Bounds on the pair-binding energy of a 10-site piece of the triangular lattice in the attractive Hubbard model

The sites, with one orbital each, lie on a triangular grid:

   1   2   3
 4   5   6   7   8
   9          10

The 16 nearest-neighbour bonds are 1–2–3, 4–5–6–7–8, 1–4, 1–5, 2–5, 2–6, 3–6, 3–7, 4–9, 5–9, 7–10 and 8–10. The Hamiltonian is H = −t Σ hᵢⱼ + U Σ nᵢ↑nᵢ↓, where hᵢⱼ = Σσ (c†ᵢσ cⱼσ + h.c.) hops along a bond. Here t = −1 and U = −4, so energies are in units of |t|.

E(N) is the lowest energy of this finite lattice model with N electrons and any spin. We bound Δ = E(10) + E(8) − 2E(9).

Bounds are rounded outwards (lower ones down, upper ones up). Differences and percentages come from the printed numbers.

The one-electron levels are −2.0356, −1.8472, −1.4686, −1, −0.8073, −0.4681, 0.2836, 1.3857, 2.3998 and 3.5577, so nine free electrons leave an open shell, with one in the orbital at −0.8073. Site by site, the frontier orbital is (0.13, −0.47, −0.37, 0.21, 0.16, 0.46, 0.31, −0.17, −0.45, −0.17) at −0.8073.

energy | N = 8 | N = 9 | N = 10 | second difference
free electrons | −12.7028 | −13.5101 | −14.3174 | 0.0000
least interaction energy | −16 | −16 | −20 | −4
best determinant found (upper bounds) | −21.511 | −23.082 | −26.089 | −1.436
Lanczos vector (upper bounds) | −22.498 | −24.116 | −27.452 | −1.718

The Lanczos vectors have spins 0, 1/2 and 0. To prove Δ < 0, a lower bound on E(9) must exceed the mean of its neighbours' upper bounds, −24.975. For each N we minimize ⟨H⟩ over moments for which ⟨A†B⟩ is a positive semidefinite matrix and ⟨A†(Σnᵢ − N)⟩ = 0, averaging over the symmetry (8↔10), and verify the dual solution in interval arithmetic. For N = 9 every multiplet has a member with total Sᶻ = ½, so that is fixed too. Rung 0 draws A and B from 1, cᵢσ, nᵢ, nᵢ↑nᵢ↓, cᵢ↑cᵢ↓ and the spins Sᵢ, and each later rung adds a family, all together with adjoints, spin-rotated images and i ↔ j.

rung | added | most moments | seconds | E(8) ≥ | E(9) ≥ | E(10) ≥ | Δ ≥ | Δ ≤
0 | – | 505 | 0.4 | −28.703 | −29.511 | −34.318 | −14.789 | 9.072
1 | nᵢ↓cᵢ↑ on the 10 sites | 725 | 0.7 | −23.661 | −25.667 | −28.740 | −4.169 | 1.384
2 | c†ⱼ↓cᵢ↑cᵢ↓ on the 16 bonds | 2198 | 7.2 | −23.412 | −25.368 | −28.418 | −3.598 | 0.786
3 | c†ᵢσ cⱼσ′ and cᵢσ cⱼσ′ on the 16 bonds | 4155 | 38 | −22.976 | −24.897 | −28.004 | −2.748 | −0.156

Rung 3 is the first to prove Δ < 0, so no chemical potential makes N = 9 the ground state. Moving one electron between two separate copies that hold 9 each lowers their total energy by 0.156 to 2.748. The last brackets on the three energies are 0.478, 0.781 and 0.552 wide, which makes that on Δ 2.592 wide, or 151% of the trial states' |Δ|.

Rung 2 gives these bounds when it is told less about the sector. With only the mean number fixed, it admits an equal mixture of 8 and 10 electrons, so no list of operators could prove Δ < 0.

rung 2 with | E(8) ≥ | E(9) ≥ | E(10) ≥ | Δ ≥ | Δ ≤
no condition on Sᶻ | −23.412 | −25.957 | −28.418 | −3.598 | 1.964
only ⟨Σnᵢ⟩ = N | −23.412 | −25.957 | −28.419 | −3.599 | 1.964

These are some of the last rung's uncertified moments, with the symmetry-averaged trial states' in brackets.

moment | N = 8 | N = 9 | N = 10
⟨n₁⟩ | 0.748 (0.702) | 0.772 (0.737) | 0.781 (0.693)
⟨n₂⟩ | 0.987 (1.027) | 0.980 (1.033) | 1.092 (1.138)
⟨n₃⟩ | 0.749 (0.646) | 0.822 (0.449) | 0.942 (0.784)
⟨n₄⟩ | 0.953 (1.009) | 0.943 (0.885) | 1.111 (1.115)
⟨n₅⟩ | 1.159 (1.226) | 1.115 (1.149) | 1.214 (1.254)
⟨n₆⟩ | 0.953 (0.909) | 1.019 (0.861) | 1.092 (1.015)
⟨n₇⟩ | 1.062 (1.114) | 1.033 (1.131) | 1.098 (1.188)
Σ⟨nᵢ↑nᵢ↓⟩ | 3.130 (3.080) | 3.357 (3.154) | 3.996 (3.915)

Around other electron numbers, rung 2 gives:

N | E(N) ≥ | E(N) ≤ | Δ ≥ | trial Δ | Δ ≤
5 | −14.731 | −13.823 | – | – | –
6 | −18.110 | −17.407 | −0.142 | 1.881 | 3.287
7 | −20.225 | −19.110 | −3.302 | −1.685 | 0.545
8 | −23.412 | −22.498 | −0.597 | 1.770 | 3.598
9 | −25.368 | −24.116 | −3.598 | −1.718 | 0.786
10 | −28.418 | −27.452 | −0.521 | 1.713 | 3.645
11 | −30.057 | −29.075 | −3.170 | −1.459 | 0.505
12 | −32.902 | −32.157 | 0.140 | 1.831 | 3.321
13 | −34.117 | −33.408 | – | – | –